Weighted clusters for a Kitaev–Heisenberg-type model on the simplex-decorated square-octagon lattice, K = (−1, −1, −1, −1), J = 0.3

Spins 1/2 with Pauli matrices σ = (X, Y, Z) sit on the infinite square-octagon lattice with every site replaced by a fully connected group of sites, one for each of its bonds. Its 2D cell has 24 sites (A1 to A8, B1 to B16), and A4(1,0) is A4 shifted by (1,0) cells. Each cell's 36 bonds form four symmetry classes:
class 1, K₁ = −1: x-bonds A1–B1, A2–B2, A3–B6, A4–B8, A5–B15, A6–B10, A7–B9, A8–B16; y-bonds A1–B13, A2–B3, A3–B4, A4–B7, A5–B5, A6–B12, A7–B11, A8–B14 (making three-site paths)
class 2, K₂ = −1: z-bonds B1–B13, B2–B3, B4–B6, B5–B15, B7–B8, B9–B11, B10–B12, B14–B16 (making dimers)
class 3, K₃ = −1: x-bonds B3–B5, B4–B7, B11–B12, B13–B14; y-bonds B1–B2, B6–B9, B8–B10, B15–B16 (making dimers)
class 4, K₄ = −1: z-bonds A1–A3, A2–A4(1,0), A5–A6(1,1), A7–A8(0,−1) (making dimers)
H = Σ K σᵞᵢσᵞⱼ + J Σ σᵢ·σⱼ counts each bond once, with J = 0.3. Here γ is the bond's own axis. Bound the ground-state energy per site, e.

Bounds are rounded outwards (lower ones down, upper ones up), and a tiny safety margin can shift even round values. Gaps and percentages come from the printed numbers.

Let k₁, k₂, k₃, k₄ be the means of ⟨σᵞσᵞ⟩ over each class and c₁, c₂, c₃, c₄ those of ⟨σ·σ⟩ over each class. Then e = −(2/3)k₁ − (1/3)k₂ − (1/3)k₃ − (1/6)k₄ + 0.2 c₁ + 0.1 c₂ + 0.1 c₃ + 0.05 c₄. A symmetry that permutes the bonds' axes permutes X, Y and Z with them, by a rotation that includes time reversal if the permutation is odd. One bond is diagonal in Bell states, with levels 0.1, 1.3, −0.7, −0.7. Term by term, e ≥ −(3/2) × 0.7 = −1.0500.

Any state bounds e from above. These repeat a unit along the given cell vectors, perhaps with commuting or disjoint gates on top, so that interval arithmetic can evaluate them on the infinite lattice.
optimized unit | repeated by | e ≤
24 unentangled spins | (1,0) (0,1) | −0.65 + 10⁻⁶
24 spins with 36 commuting gates exp(−iθSᶻSᶻ), one a bond, in local axes | (1,0) (0,1) | −0.6858
two 12-site clusters | (1,0) (0,1) | −0.6870
two 12-site clusters joined by four 4-site gates | (1,0) (0,1) | −0.6873

For Anderson's cluster bound, spread one cell's total couplings, −16 for k₁, −8 for k₂, −8 for k₃, −4 for k₄, 4.8 for c₁, 2.4 for c₂, 2.4 for c₃ and 1.2 for c₄, over the matching terms in a cluster, to make an operator W. Averaged over its symmetry copies, ⟨W⟩ = 24e in the ground state, so e ≥ λ/24 for its lowest eigenvalue λ. The weights can be tuned, and other terms added with weights that cancel over equivalent places, since neither changes that average. These are four of 34 clusters tried with tuned weights, each the best trade-off of bound and simplicity in its size range, except IV, picked as a weaker contrast:
I, A1 with its three neighbours and two further sites: A1, A3, B1, B13, B2, B14
II, B1 with its three neighbours and five further sites: B1, B13, A1, B2, B3, A2, B14, A3, B6
III, a class-4 bond with its four neighbours and four further sites: A1, A3, B1, B4, B6, B13, B2, B7, B9, B14
IV, a triangle with its three neighbours and five further sites: A1, B1, B13, A3, B2, B14, B3, B16, B5, B15, A5

The table has certified lower bounds on e, with the number of free weights in brackets. The gap is from a row's best bound to the best trial state's energy, relative to that energy's magnitude, 0.6873.
cluster | sites | bonds by class | equal weights | tuned weights | added pair terms | added four-site terms | gap | seconds
I | 6 | 2+1+2+1 | −0.6994 | none free | none free | none free | 1.8% | <0.1
II | 9 | 5+2+2+1 | −0.7318 | −0.6963 (12) | −0.6924 (52) | not run | 0.74% | 2
III | 10 | 4+2+4+1 | −0.6958 | none free | none free | not run | 1.2% | <0.1
IV | 11 | 4+4+4+1 | −0.7273 | −0.6983 (8) | −0.6939 (44) | not run | 0.96% | 12
On II, tuned weights close 80% of the gap from −0.7318 and added pair terms 8.8%. The 9 sites of II beat the 11 of IV by 0.0015.

Number the sites of III from 1 to 10. Equal weights put −4 for k₁ on 1–3, 1–6, 2–4, 2–5; −4 for k₂ on 3–6, 4–5; −2 for k₃ on 3–7, 4–8, 5–9, 6–10; −4 for k₄ on 1–2; 1.2 for c₁ on 1–3, 1–6, 2–4, 2–5; 1.2 for c₂ on 3–6, 4–5; 0.6 for c₃ on 3–7, 4–8, 5–9, 6–10; 1.2 for c₄ on 1–2. Interval Cholesky factorization proves W ≥ −16.6990, so e ≥ −0.6958.

The best lower bound is the table's entry for II with added pair terms, whose certificate isn't printed. So −0.6924 ≤ e ≤ −0.6873, which is 0.0373 to 0.0424 below the unentangled state's −0.65.
uncertified mean | optimum of cluster II | best trial state | difference × coefficient in e
k₁ | 0.4287 | 0.1720 | 0.1711
k₂ | 0.4303 | 0.9213 | −0.1637
k₃ | 0.4812 | 0.2157 | 0.0885
k₄ | 0.4896 | 0.9392 | −0.0749
c₁ | −0.0829 | −0.6207 | −0.1076
c₂ | −0.0788 | 0.9360 | 0.1015
c₃ | 0.0179 | −0.5298 | −0.0548
c₄ | 0.0318 | 0.9270 | 0.0448
The last column adds up to 0.0049, which differs from cluster II's gap of 0.0051 owing to rounding.

Reusing cluster III, without added terms, at other values of J gives these bounds, beside some of its uncertified means:
J | e ≥ | c₁ | c₂ | c₃ | c₄
−0.3 | −1.1291 | 0.78 | 0.96 | 0.86 | 0.84
−0.1 | −0.8974 | 0.61 | 0.74 | 0.72 | 0.66
0.1 | −0.7385 | 0.37 | 0.10 | 0.58 | 0.34
0.5 | −0.7501 | −0.33 | −0.33 | −0.33 | −0.33
0.7 | −0.9116 | −0.29 | −0.68 | −1.86 | −1.63
1.1 | −1.5968 | −0.58 | −0.94 | −2.36 | −2.23
Used as a trial state at another J, the original ground state has energy e + ((2/3)c₁ + (1/3)c₂ + (1/3)c₃ + (1/6)c₄)(J − 0.3), which can't be below that row's bound. Since e ≤ −0.6873, J = 0.5 gives (2/3)c₁ + (1/3)c₂ + (1/3)c₃ + (1/6)c₄ ≥ (−0.7501 + 0.6873)/0.2 ≥ −0.314 and J = 0.1 gives (2/3)c₁ + (1/3)c₂ + (1/3)c₃ + (1/6)c₄ ≤ (−0.7385 + 0.6873)/(−0.2) ≤ 0.256.